Bounds on BeLiH⁶⁺ (line with spacings R and 3R/2, R = 1 bohr) carried over from other molecules

Two electrons move in the continuum around fixed nuclei: H, Be and Li lie on a line in that order, with spacings R and 3R/2, where R = 1. In atomic units Ĥ = h₁ + h₂ + 1/r₁₂, with h = −∇²/2 − 1/r_H − 4/r_Be − 3/r_Li. Energies omit the nuclear repulsion, 4/1 + 12/1.5 + 3/2.5 = 13.2. The point group is C∞v, of whose rotations about the z axis only multiples of 45° are used to sort the states. How well do certified results for other charges and sizes bound the energy E of its lowest singlet and triplet, with no new integral?

Bounds are rounded outwards (lower ones down, upper ones up), with L/κ and its weighted sum rounded down. Percentages come from the printed numbers.

Let another molecule have the certified lower bound L, and fit on some of these centres when enlarged κ times. Scaling gives κT − ΣZ/r + 1/r₁₂ ≥ L/κ with its charges Z, where T is the kinetic energy. From a library of solved molecules of comparable charge and size, a linear program picks some, with weights w that use no more repulsion than Ĥ has (Σw ≤ 1), and leave a share t = 1 − Σwκ ≥ 0 of T. If charges totalling z are still missing, they and tT are bounded like a hydrogenic atom, which costs z²/t for singlets and 5z²/(8t) for triplets. Then E is at least Σ wL/κ less that cost. Each row names a molecule, its charges and the centres that it is put on, and κ is the first two centres' distance here over that in the molecule (rounded up if irrational).

singlets of diatomics | L | κ | Z at H | Z at Be | Z at Li | L/κ | w
Li₂⁴⁺ (3, 3) on H, Be | −13.512 | 1/1.25 = 0.8 | 3 | 3 | 0 | −16.890 | 1/3
Be₂⁶⁺ (4, 4) on Be, Li | −20.757 | 1.5/1.5 = 1 | 0 | 4 | 4 | −20.757 | 1/3
B₂⁸⁺ (5, 5) on Be, Li | −32.327 | 1.5/1.25 = 1.2 | 0 | 5 | 5 | −26.940 | 1/3
weighted sum |  | 1 | 1 | 4 | 3 | −21.5290 | 1

No charge is missing, so E ≥ −21.5290.

singlets of up to three centres | L | κ | Z at H | Z at Be | Z at Li | L/κ | w
LiHeH⁴⁺ (1, 3, 2) on H, Be, Li | −11.036 | 1/1.25 = 0.8 | 1 | 3 | 2 | −13.795 | 5/9
Li₂He⁶⁺ (2, 3, 3) on H, Be, Li | −15.638 | 1/1 = 1 | 2 | 3 | 3 | −15.638 | 1/9
BeHe₂⁶⁺ (2, 4, 2) on H, Be, Li | −20.395 | 1/1 = 1 | 2 | 4 | 2 | −20.395 | 1/9
NC¹¹⁺ (7, 6) on Be, Li | −56.939 | 1.5/1 = 1.5 | 0 | 7 | 6 | −37.960 | 2/9
weighted sum |  | 1 | 1 | 4 | 3 | −20.1032 | 1

No charge is missing, so E ≥ −20.1032. From above, the library's best singlet trial function for this shape, that of BLiH⁷⁺ (1, 5, 3) on H, Be, Li, with κ = 1.25, has T ≤ 21.953, 1/r₁₂ ≤ 2.802 and Σ1/r ≥ 2.487 at H, 9.347 at Be and 1.694 at Li, so E ≤ 21.953/1.25² + (2.802 − 2.487 − 4·9.347 − 3·1.694)/1.25 ≤ −19.674.

triplets of diatomics | L | κ | Z at H | Z at Be | Z at Li | L/κ | w
LiHe³⁺ (3, 2) on Be, Li | −8.111 | 1.5/2.5 = 0.6 | 0 | 3 | 2 | −13.519 | 4/21
Li₂⁴⁺ (3, 3) on H, Be | −12.860 | 1/1.25 = 0.8 | 3 | 3 | 0 | −16.075 | 4/21
Be₂⁶⁺ (4, 4) on Be, Li | −20.686 | 1.5/1.5 = 1 | 0 | 4 | 4 | −20.686 | 3/14
CBe⁸⁺ (6, 4) on Be, Li | −33.279 | 1.5/1.25 = 1.2 | 0 | 6 | 4 | −27.733 | 1/3
C₂¹⁰⁺ (6, 6) on H, Li | −43.352 | 2.5/1.5 = 5/3 | 6 | 0 | 6 | −26.012 | 1/14
weighted sum |  | 1 | 1 | 4 | 3 | −21.1720 | 1

No charge is missing, so E ≥ −21.1720.

triplets of up to three centres | L | κ | Z at H | Z at Be | Z at Li | L/κ | w
LiHeH⁴⁺ (1, 3, 2) on H, Be, Li | −9.766 | 1/1.25 = 0.8 | 1 | 3 | 2 | −12.208 | 1/3
Li₂He⁶⁺ (2, 3, 3) on H, Be, Li | −15.203 | 1/1 = 1 | 2 | 3 | 3 | −15.203 | 1/3
CBe⁸⁺ (6, 4) on Be, Li | −33.279 | 1.5/1.25 = 1.2 | 0 | 6 | 4 | −27.733 | 1/3
weighted sum |  | 1 | 1 | 4 | 3 | −18.3814 | 1

No charge is missing, so E ≥ −18.3814. From above, the library's best triplet trial function for this shape, that of LiHeH⁴⁺ (1, 3, 2) on H, Be, Li, with κ = 0.8, has T ≤ 6.645, 1/r₁₂ ≤ 0.556 and Σ1/r ≥ 1.169 at H, 3.581 at Be and 2.525 at Li, so E ≤ 6.645/0.8² + (0.556 − 1.169 − 4·3.581 − 3·2.525)/0.8 ≤ −17.757.

Solving this system directly shows the losses. In brackets is each bound's distance from the direct upper bound, relative to the ionization energy (the ion's ground energy, from a separate trial function, less this level's upper bound: −11.008 + 19.693 = 8.685 for ¹Σ⁺, −11.008 + 17.922 = 6.914 for ³Σ⁺):

spin | direct enclosure | direct, without electron repulsion | carried lower bounds | carried upper bound
singlet | [−19.6939157, −19.6938732] | −22.022 (27%) | −21.5290 (21%), −20.1032 (4.7%) | −19.674 (0.23%)
triplet | [−17.9229706, −17.9229336] | −18.630 (10%) | −21.1720 (47%), −18.3814 (6.6%) | −17.757 (2.4%)

The carried bounds alone put the triplet at least 1.2926 above the singlet.